Heat-bath dynamics of the paths of a 4-state Markov chain

A doubly infinite sequence of the letters a, b, c, d is a stationary Markov chain, whose transition matrix is [[3,3,0,0], [1,2,2,1], [1,2,1,2], [0,2,3,1]]/6. At rate 1 each site is redrawn given all the others. Bound the generator's gap Δ in equilibrium.

All bounds are rounded outwards (lower ones down, upper ones up). The percentage width comes from the printed bounds, as does the percentage after “at least”, which is rounded down.

Minus the generator is H = Σhᵢ, with projectors hᵢ = 1 − (conditional average over site i). In each context, with a dot for that site, the odds of a:b:c:d are
3:1:0:0 in a·a
3:2:0:0 in a·b
3:2:2:0 in b·a
3:4:4:2 in b·b
0:4:2:3 in b·c
0:2:4:1 in b·d
3:2:1:0 in c·a
3:4:2:4 in c·b
0:4:1:6 in c·c
0:1:1:1 in c·d
0:2:3:0 in d·a
0:2:3:1 in d·b
0:4:3:3 in d·c
0:2:6:1 in d·d
Elsewhere its value is forced.
The moves connect all fillings of 2 or more sites, so only constants are invariant.

Path coupling gives Δ ≥ κ if a one-site difference between two copies always heals faster, by κ, than it spreads. The same update rule extends to forbidden configurations, so the copies may pass through those. The difference heals at rate 1, and spreads at the total variation by which it shifts a neighbour's law. When the site beyond is a, b, c, d, that is:
difference | left | right | worst total
a/b | 3/20, 18/91, 4/13, 1/6 | 9/28, 6/13, 5/9, 5/7 | 93/91
a/c | 3/4, 31/63, 19/33, 3/10 | 1/4, 6/13, 7/11, 2/3 | 17/12
a/d | 3/4, 3/7, 1/2, 8/45 | 3/4, 2/3, 3/5, 7/9 | 55/36
b/c | 3/5, 37/117, 42/143, 1/5 | 5/42, 2/13, 7/33, 5/21 | 88/105
b/d | 3/5, 24/91, 3/13, 1/6 | 3/7, 3/13, 7/90, 2/21 | 36/35
c/d | 0, 22/63, 8/33, 11/30 | 1/2, 29/78, 27/110, 1/3 | 13/15
So κ = 1 − 55/36 = −19/36, which fails.

On 2 free sites (in parentheses) between fixed ones, the slowest blocks of H are
a(aa,ab,ba,bb,bc,bd)b: [[169,−104,−65,0,0,0], [−156,260,0,−104,0,0], [−195,0,395,−80,−80,−40], [0,−156,−60,336,−80,−40], [0,0,−60,−80,180,−40], [0,0,−60,−80,−80,220]]/260, characteristic polynomial x(x − 1)²(x − 2)(325x² − 650x + 217), eigenvalues 0, (65 − 6√39)/65, 1 (×2), (65 + 6√39)/65, 2
a(ab,bb,bc,bd)c: [[18,−18,0,0], [−27,52,−10,−15], [0,−20,35,−15], [0,−20,−10,30]]/45, characteristic polynomial x(x − 1)(3x² − 6x + 2), eigenvalues 0, (3 − √3)/3, 1, (3 + √3)/3
a(ab,bb,bc,bd)d: [[14,−14,0,0], [−21,46,−20,−5], [0,−10,15,−5], [0,−10,−20,30]]/35, characteristic polynomial x(x − 1)(7x² − 14x + 4), eigenvalues 0, (7 − √21)/7, 1, (7 + √21)/7
b(10 fillings, from aa)a: eigenvalues 0, 0.493, 0.941, 1, 1.06, …
c(10 fillings, from aa)a: eigenvalues 0, 0.396, 0.951, 1, 1.05, …
c(13 fillings, from aa)b: eigenvalues 0, 0.441, 0.786, 0.961, 1.04, …

A short certificate, checked exactly, is M = 0.46{h₁,h₂} + 0.54{h₂,h₃} + {h₁,h₃} + ΣᵢΣ_P aᵢ(P) Pᵢ ≥ 0, where h = ΣP, with one projector P for each context:
context | a₁, a₂, a₃ | 1 − Σa
a·a | 0.15, 0.7, 0.01 | 0.14
a·b | 0.37, 0.5, −0.01 | 0.14
b·a | 0.13, 0.45, 0.28 | 0.14
b·b | 0.25, 0.3, 0.31 | 0.14
b·c | 0.15, 0.4, 0.31 | 0.14
b·d | −0.1, 0.65, 0.31 | 0.14
c·a | 0.1, 0.53, 0.23 | 0.14
c·b | 0.27, 0.36, 0.23 | 0.14
c·c | 0.15, 0.6, 0.11 | 0.14
c·d | 0, 0.6, 0.26 | 0.14
d·a | 0, 0.5, 0.36 | 0.14
d·b | 0.02, 0.6, 0.24 | 0.14
d·c | 0.1, 0.6, 0.16 | 0.14
d·d | 0.2, 0.6, 0.06 | 0.14
The anticommutators have total weight 1 at each distance up to 2, as in H², and farther terms commute and have products ≥ 0. So the translates of M add up to at most H² − 0.14H, and Δ ≥ 0.14.

The transfer matrix on a, b, c, d is [[3,3,0,0], [1,2,2,1], [1,2,1,2], [0,2,3,1]]/6. From (x − 1)(216x³ − 36x² − 24x − 1) = 0 its top eigenvalue is 1, with left vector (32, 57, 39, 27) and right (1, 1, 1, 1). So P(aa) = 16/155, P(ab) = 16/155, P(ba) = 19/310, P(bb) = 19/155, P(bc) = 19/155, P(bd) = 19/310, P(ca) = 13/310, P(cb) = 13/155, P(cc) = 13/310, P(cd) = 13/155, P(db) = 9/155, P(dc) = 27/310, P(dd) = 9/310.

Upper bounds. A test function Σₓe^(ikx)uₓ gives Δ ≤ f/S, its Dirichlet form over its variance, per site. Below, [w] is 1 where the string w occurs and 0 elsewhere. For u = [a] at k = 0, f sums probability × rate × |change|² over one direction of each move that contributes: a(b→a)a 8/465 × 3/4 × 1; a(b→a)b 16/465 × 3/5 × 1; b(b→a)a 19/930 × 3/7 × 1; b(b→a)b 19/465 × 3/13 × 1; b(c→a)a 19/930 × 3/7 × 1; b(c→a)b 19/465 × 3/13 × 1; b(d→a)b 19/930 × 3/13 × 1; c(b→a)a 13/930 × 1/2 × 1; c(b→a)b 13/465 × 3/13 × 1; c(c→a)a 13/1860 × 1/2 × 1; c(c→a)b 13/930 × 3/13 × 1; c(d→a)b 13/465 × 3/13 × 1. S is the Fourier sum of the covariances at all distances, and both come from unrounded values. The best few distinct bounds from each length of string, with k the best multiple of π/2 or π/3 for each u:
u | mean | covariance at distance 0, 1, … | k | S | f | Δ ≤
[a] | 32/155 | 0.164, 0.0606, 0.0262 | 0 | 0.3797 | 0.1012 | 0.267
[a] − [c] | −7/155 | 0.456, 0.101, 0.0673 | 0 | 0.885 | 0.301 | 0.341
[a] − [d] | 1/31 | 1824/4805, 1261/9610, 336/4805 | 0 | 0.884 | 0.240 | 0.272
[c] − [d] | 12/155 | 0.420, −0.106, 0.0241 | π | 0.695 | 0.355 | 0.511
[aa] | 16/155 | 0.0926, 984/24025, 364/24025 | 0 | 0.228 | 0.100 | 0.439
[ab] | 16/155 | 0.0926, −256/24025, −148/72075 | 0 | 0.0646 | 106/2015 | 0.815
Optimizing u on 2, 3, 4, 5 sites (9, 30, 99, 327 parameters, 0.7 s) gives Δ ≤ 0.217, 0.2095, 0.2090, 0.2089 at k = 0.

Lower bounds. Let εₘ be the least nonzero level of m consecutive terms with the worst fixed boundary. Terms more than 1 apart commute, so their products are ≥ 0, and ‖h‖ ≤ 1. Squaring the block and adding its translates, as Knabe did, then gives Δ ≥ (mεₘ − 1)/(m − 1). Gosset and Mozgunov's weights j(m + 1 − j) on the terms give (25/21)(ε₄ − 1/5) at m = 4. More flexibly, a semidefinite program makes Σᵢⱼhᵢhⱼ/(m − |i − j|) − γΣhᵢ/m + Y⊗1 − 1⊗Y ≥ 0 on the block, where Y acts on the excited states of m − 1 terms, within each class of strings that they connect. Over all translates Y cancels and only distant products are missing, so H² ≥ γH and Δ ≥ γ.
m | largest matrix | εₘ ≥ | that boundary | Knabe | Gosset–Mozgunov | unknowns in Y | γ | seconds
2 | 13 | 0.3453 | a…d | none | none | 42 | 0.0635 | 0.1
3 | 43 | 0.3257 | a…c | none | 0.0356 | 618 | 0.190 | 0.5
4 | 142 | 0.2823 | a…b | 0.0430 | 0.0979 | 7288 | 0.2043 | 79

What mattered at m = 3. Each version of that inequality is limited by a worst block state (uncertified), whose products at distance 0, 1, … add up to about the best γ, in units of its energy. With Y = 0 it has 36, 50, 14% of its energy on successive terms, whereas Y forces equal shares.
version | % of its energy in the leading contexts | products by distance | γ
Y = 0 | a·b: 33, b·b: 28, b·c: 13, a·a: 11, the rest: 15 | 1.000, −1.012, 0.002 | none
no products beyond distance 1 | b·b: 26, c·b: 16, b·a: 15, a·b: 10, the rest: 33 | 1.000, −0.891 | 0.109
full | b·b: 24, b·a: 18, c·b: 14, a·b: 11, the rest: 33 | 1.000, −0.834, 0.025 | 0.190

So 0.2043 ≤ Δ ≤ 0.2089, a width of 2.2% of the upper bound. The level ε₄ exceeds Δ by at least 35%.